A two-dimensional exciton moving across a magnetic field

An electron and a hole with mass ratio m_h/m_e = 7 have pseudomomentum K = 10 across a field B = 10, which puts their guiding centres K/B = 1 apart. In units with reduced mass and Coulomb coupling 1, their relative motion has H = ½(p + A)² + 5.46875(x − 1)² + 5.46875y² − 1/r, with A = (−3.75y, 3.75x). Enclose E, the lowest level, in the 2D continuum.

Bounds, including intermediate ones, are rounded outwards (lower ones down, upper ones up), and each ε up to which W ≥ 0 is proved is rounded down. Gaps and percentages come from the printed numbers.

Expanded, H = H₀ − 1/r with H₀ = ½p² + 12.5r² − 10.9375x + 3.75L_z + 5.46875. Its normal modes have Ω⁴ − 78.125Ω² + 30625/256 = 0, or Ω = 1.25 and 8.75. So its spectrum starts at E₀ = 5.

By the diamagnetic inequality, 0.335(p + A)² − 1/r ≥ −2/0.67. The rest of H is at least 2.267, so E ≥ −0.719. Giving 0.115p² to the attraction puts its level n = 1/2 at −2/0.23. Then H₀ − 0.115p² has Ω⁴ − 66.625Ω² + 6889/256 = 0, or Ω = 0.6375 and 8.137; and a classical minimum of −3.410, so it's at least 0.977. Together, E ≥ −7.719. From above, the trial function e^(−λr) with n, m = 1/2, 0 has ⟨H⟩ = 0.5λ² − 2λ + 5.46875 + 18.75/λ², and λ = 3.2 gives E ≤ 6.020.

To prove E ≥ ε, show that H − ε has no negative eigenvalue. For a share t of the kinetic energy, write H − ε = [t(p² + λ²)/2 − 1/r] + W. The bracket is diagonal in the Sturmians, which are Coulomb functions with the common exponent λ and ⟨1/r⟩ = 1. Its entries are tλn − 1, with n = radial nodes + |m| + ½, so only the first few are negative. If W ≥ 0, then W ≥ WP(PWP)⁻¹PW for any projector P (Aronszajn), and with P on a few Sturmians that leaves a finite matrix. For one function φ, with w = ⟨s, Wφ⟩ on each Sturmian s, the determinant changes sign, so that one negative eigenvalue is lifted, if ⟨φ, Wφ⟩ + Σw²/(tλn − 1) < 0. Sturmians left out of a table have w = 0.

Take t = 0.17, λ = 4.5 and ε = 0.5. Then H₀ − 0.085p² has Ω⁴ − 69.625Ω² + 11449/256 = 0, or Ω = 0.80522 and 8.3052; and a classical minimum of −1.9550, so it's at least 2.6002. That is at least ε + tλ²/2 = 2.22125, so W ≥ 0. For the single Sturmian φ with n, m = 1/2, 0, which L_z annihilates,
  Wφ = [1.8675/r − 5.15625 + 12.5r² − 10.9375x]φ.
The table has each operator's element between s and φ at λ = 1. By scaling, w is their sum with the weights −5.15625/4.5 ≈ −1.14583, 12.5/4.5³ ≈ 0.137174 and −10.9375/4.5² ≈ −0.540123, plus 1.8675 for s = φ.
s (n, m) | overlap | r² | x | w | tλn − 1 | w²/(tλn − 1)
1/2, 0 | 1/2 | 3/4 | 0 | 1.3975 | −0.6175 | −3.1628
3/2, 0 | −1/2 | −9/4 | 0 | 0.26427 | 0.1475 | 0.47348
3/2, 1 | 0 | 0 | 3√2/8 | −0.28644 | 0.1475 | 0.55626
3/2, −1 | 0 | 0 | 3√2/8 | −0.28644 | 0.1475 | 0.55626
5/2, 0 | 0 | 9/4 | 0 | 0.30864 | 0.9125 | 0.10439
5/2, 1 | 0 | 0 | −√6/8 | 0.16538 | 0.9125 | 0.029973
5/2, −1 | 0 | 0 | −√6/8 | 0.16538 | 0.9125 | 0.029973
7/2, 0 | 0 | −3/4 | 0 | −0.10288 | 1.6775 | 0.00631
The last column and ⟨φ, Wφ⟩ = 1.3975 add up to −0.0087 < 0. That lifts the bracket's only negative entry, so E ≥ 0.5.

Now P takes all Sturmians with n ≤ N. The upper bound is Rayleigh–Ritz's in the same shells, with its own λ, and both are checked in interval arithmetic.
N | functions | λ | t | lower | upper | gap/binding | seconds, given λ
1/2 | 1 | 4.5 | 0.17 | 0.5 | 6.1 | 4.2 | 0.01
3/2 | 4 | 5 | 0.11 | 2.1 | 4.8 | 2.0 | 0.01
5/2 | 9 | 5 | 0.085 | 2.94 | 4.33 | 1.0 | 0.01
9/2 | 25 | 6 | 0.056 | 3.38 | 3.94 | 0.42 | 0.02
13/2 | 49 | 8 | 0.034 | 3.567 | 3.757 | 0.14 | 0.02
19/2 | 100 | 8 | 0.032 | 3.647 | 3.672 | 0.019 | 0.03
27/2 | 196 | 10 | 0.02239 | 3.65823 | 3.65890 | 5.0e-4 | 0.3
39/2 | 400 | 10 | 0.02238 | 3.6585978 | 3.65860383 | 4.5e-6 | 1
51/2 | 676 | 12 | 0.016 | 3.6586035606 | 3.6586035675 | 5.1e-9 | 0.9
The binding energy obeys 1.3413964325 ≤ E₀ − E ≤ 1.3413964394, and relative gaps use its lower end. The earlier lower bounds fall short of the best upper one by 326% (diamagnetic inequality), 848% (shared kinetic energy) and 235% (one-function projection).

Perturbation theory from −2 adds 325/32 at first order, and −24.26 (|m| = 0) and −9.813 (|m| = 1) at second order. Its total, −25.9, is below the best lower bound by 2200% of the binding energy.

Keeping only the lowest angular momenta, at N = 27/2 and the same λ, with t searched afresh:
max abs(m) | its weight in ψ at N = 51/2 (uncertified) | lower | upper
0 | 0.2831 | 0.8 | 5.7
1 | 0.2256 | 2.5 | 4.49
2 | 0.1819 | 3.19 | 4.15
3 | 0.1352 | 3.50 | 3.96
4 | 0.0865 | 3.600 | 3.84

At N = 27/2 and λ = 10, a small t leaves more Sturmians with tλn < 1, and a large t makes W ≥ 0 fail sooner:
t | 1/(tλ) | W ≥ 0 is proved up to ε = | lower
0.002 | 50.0 | 4.880 | none found
0.006 | 16.7 | 4.642 | none found
0.01 | 10.0 | 4.402 | 3.626
0.02239 | 4.47 | 3.65828 | 3.65823
0.044 | 2.27 | 2.344 | 2.34

The best Ritz function's moments (uncertified), with the first trial's in brackets, are ⟨1/r⟩ ≈ 2.23 (6.40), ⟨x²⟩ ≈ 0.610 (0.0732), ⟨y²⟩ ≈ 0.0772 (0.0732), ⟨x⟩ ≈ 0.674 (0) and ⟨L_z⟩ ≈ −1.82 (0).

Varying K/B, which leaves E₀ the same:
K/B | binding at least | at most
0.1 | 4.7728 | 4.7729
0.6 | 3.3410 | 3.3412
1 | 1.3413 | 1.3414
1.3 | 0.8246 | 0.8252

The lowest level of H + gx is concave in g, and its slope is the mean ⟨x⟩. So the chords between lower bounds at ±g and E ≤ 3.6586035675 enclose that mean.
g | lower at g | lower at −g | mean ≥ | ≤
3 | 4.8797053058 | 0.7419271285 | 0.40 | 0.98
0.3 | 3.8498953999 | 3.4453977312 | 0.637 | 0.711
0.03 | 3.6787124014 | 3.6382745249 | 0.6702 | 0.6777
The exciton's velocity is dE/dK = 35/32·(1 − ⟨x⟩), so 0.3525 ≤ dE/dK ≤ 0.3608, against 35/32 without the field.